Effective mass along ∇z from the ground state's density, in a triclinic lattice with space group P1̄

In the infinite continuum, H = −∇² + (∇²√ρ)/√ρ has ground state √ρ, where

ρ = 1 − 0.3 C₁ + 0.5 C₂ − 0.15 C₃
C₁ = cos x
C₂ = cos y
C₃ = cos(x − z)

The coordinates are the phases of the reciprocal basis vectors, in which ∇² = ∂x² + 0.5∂x∂y + 0.25∂x∂z + 1.25∂y² + 0.75∂y∂z + 1.5∂z². For small k along ∇z the lowest band is φ|k|². Bound φ = m/m*, which is also a mean-field condensate's superfluid fraction at this density.

Bounds are rounded outwards (lower ones down, upper ones up). Percentages come from the printed numbers.

For periodic u, the state √ρ exp(iκ(z + u)) has energy κ²J, where J = ⟨ρ|∇(z + u)|²⟩ is a mean over the cell. The best u is exact to order κ², so φ = min J/1.5. Term by term, 0.05 ≤ ρ ≤ 1.95, so φ ≥ 0.05. By Cauchy–Schwarz, any conserved current also gives a lower bound. A uniform one gives φ ≥ 1/⟨1/ρ⟩ ≥ 0.72. At fixed z, ρ averages to 1, so no u(z) improves on φ ≤ 1.

Any u has a residual r = ∇·ρ∇(z + u), and correcting it would lower J by exactly ⟨r (−∇·ρ∇)⁻¹ r⟩. Replacing ρ there by its extremes puts the minimum between J − R/0.05 and J − R/1.95, where R = ⟨r (−∇²)⁻¹ r⟩. These twelve waves are needed, with −∇²f = tf:

wave | t | mean square
f₁ = sin x | 1 | 1/2
f₂ = sin y | 1.25 | 1/2
f₃ = sin(x − z) | 2.25 | 1/2
f₄ = sin z | 1.5 | 1/2
f₅ = sin(x − y) | 1.75 | 1/2
f₆ = sin(x + y) | 2.75 | 1/2
f₇ = sin(x + y − z) | 3.25 | 1/2
f₈ = sin(x − y − z) | 3.75 | 1/2
f₉ = sin 2x | 4 | 1/2
f₁₀ = sin(2x − z) | 5 | 1/2
f₁₁ = sin 2y | 5 | 1/2
f₁₂ = sin(2x − 2z) | 9 | 1/2

∇z·∇C₁ = −0.125 f₁, ∇z·∇C₂ = −0.375 f₂ and ∇z·∇C₃ = 1.375 f₃. So u = 0 has r = 0.0375 f₁ − 0.1875 f₂ − 0.20625 f₃ and R = 0.0375²×(1/2)/1 + 0.1875²×(1/2)/1.25 + 0.20625²×(1/2)/2.25 ≈ 0.02422, giving 0.677 ≤ φ ≤ 0.992, which gains nothing from below. Next vary u in f₁, f₂ and f₃.

−∇·(C₁∇f₁) = f₉
−∇·(C₂∇f₁) = (3/8) f₅ + (5/8) f₆
−∇·(C₃∇f₁) = (1/16) f₄ + (15/16) f₁₀
−∇·(C₁∇f₂) = −(1/2) f₅ + (3/4) f₆
−∇·(C₂∇f₂) = (5/4) f₁₁
−∇·(C₃∇f₂) = (9/16) f₇ − (11/16) f₈
−∇·(C₁∇f₃) = −(11/16) f₄ + (25/16) f₁₀
−∇·(C₂∇f₃) = (17/16) f₇ + (19/16) f₈
−∇·(C₃∇f₃) = (9/4) f₁₂

With coefficients c₁, c₂ and c₃, J = 1.5 − 0.0375 c₁ + 0.1875 c₂ + 0.20625 c₃ + 0.5 c₁² + 0.625 c₂² + 1.125 c₃². Near its minimum, u = 0.04 f₁ − 0.15 f₂ − 0.09 f₃ has J ≈ 1.4758 and
r = −0.0025 f₁ − 0.00375 f₃ + 0.0189375 f₄ + 0.015 f₅ − 0.04625 f₆ + 0.03515625 f₇ + 0.06890625 f₈ + 0.012 f₉ − 0.0365625 f₁₀ + 0.09375 f₁₁ − 0.030375 f₁₂.
Then R ≈ 0.002484 (its largest parts being 35% from f₁₁, 25% from f₈ and 16% from f₆), so 0.950 ≤ φ ≤ 0.984. The best u has the symmetry of ∇z·∇ρ, and all such waves up to a cutoff give:

symmetrized waves in u | J/1.5 ≤ | φ ≥ | φ ≤ | width/(1 − φ) | time
6 with t ≤ 2.25 | 0.984 | 0.952 | 0.983 | 167% | 1 ms
14 with t ≤ 4.25 | 0.983 | 0.965 | 0.983 | 97% | 5 ms
31 with t ≤ 6.75 | 0.9819 | 0.9768 | 0.9818 | 27% | 2 ms
69 with t ≤ 12 | 0.98153 | 0.98051 | 0.98151 | 5.4% | 6 ms
155 with t ≤ 20.75 | 0.98145 | 0.98121 | 0.98145 | 1.3% | 3 ms
342 with t ≤ 35.25 | 0.981425 | 0.981384 | 0.981424 | 0.22% | 16 ms
507 with t ≤ 45.5 | 0.981422 | 0.981404 | 0.981421 | 0.092% | 37 ms

So 1.018930 ≤ m*/m ≤ 1.018949. The table's percentages take 1 − φ as 0.018579. Second order in ρ − 1 gives 1 − 0.02422/1.5, which is provably too high, by about 13% of 1 − φ. Along ∇x, φ lies in [0.9373, 0.9375], so that direction is heavier. Along ∇y, φ lies in [0.8556, 0.8558], so that direction is heavier.

Changing the modulation gives:

ρ | second order | certified φ
1 − 0.15 C₁ + 0.25 C₂ − 0.075 C₃ | 0.9960 | [0.9958, 0.9959]
1 + 0.5 C₂ − 0.15 C₃ | 0.9843 | [0.9828, 0.9829]
1 − 0.3 C₁ − 0.15 C₃ | 0.9932 | [0.9929, 0.9930]
1 − 0.3 C₁ + 0.5 C₂ | 0.9902 | [0.9889, 0.9890]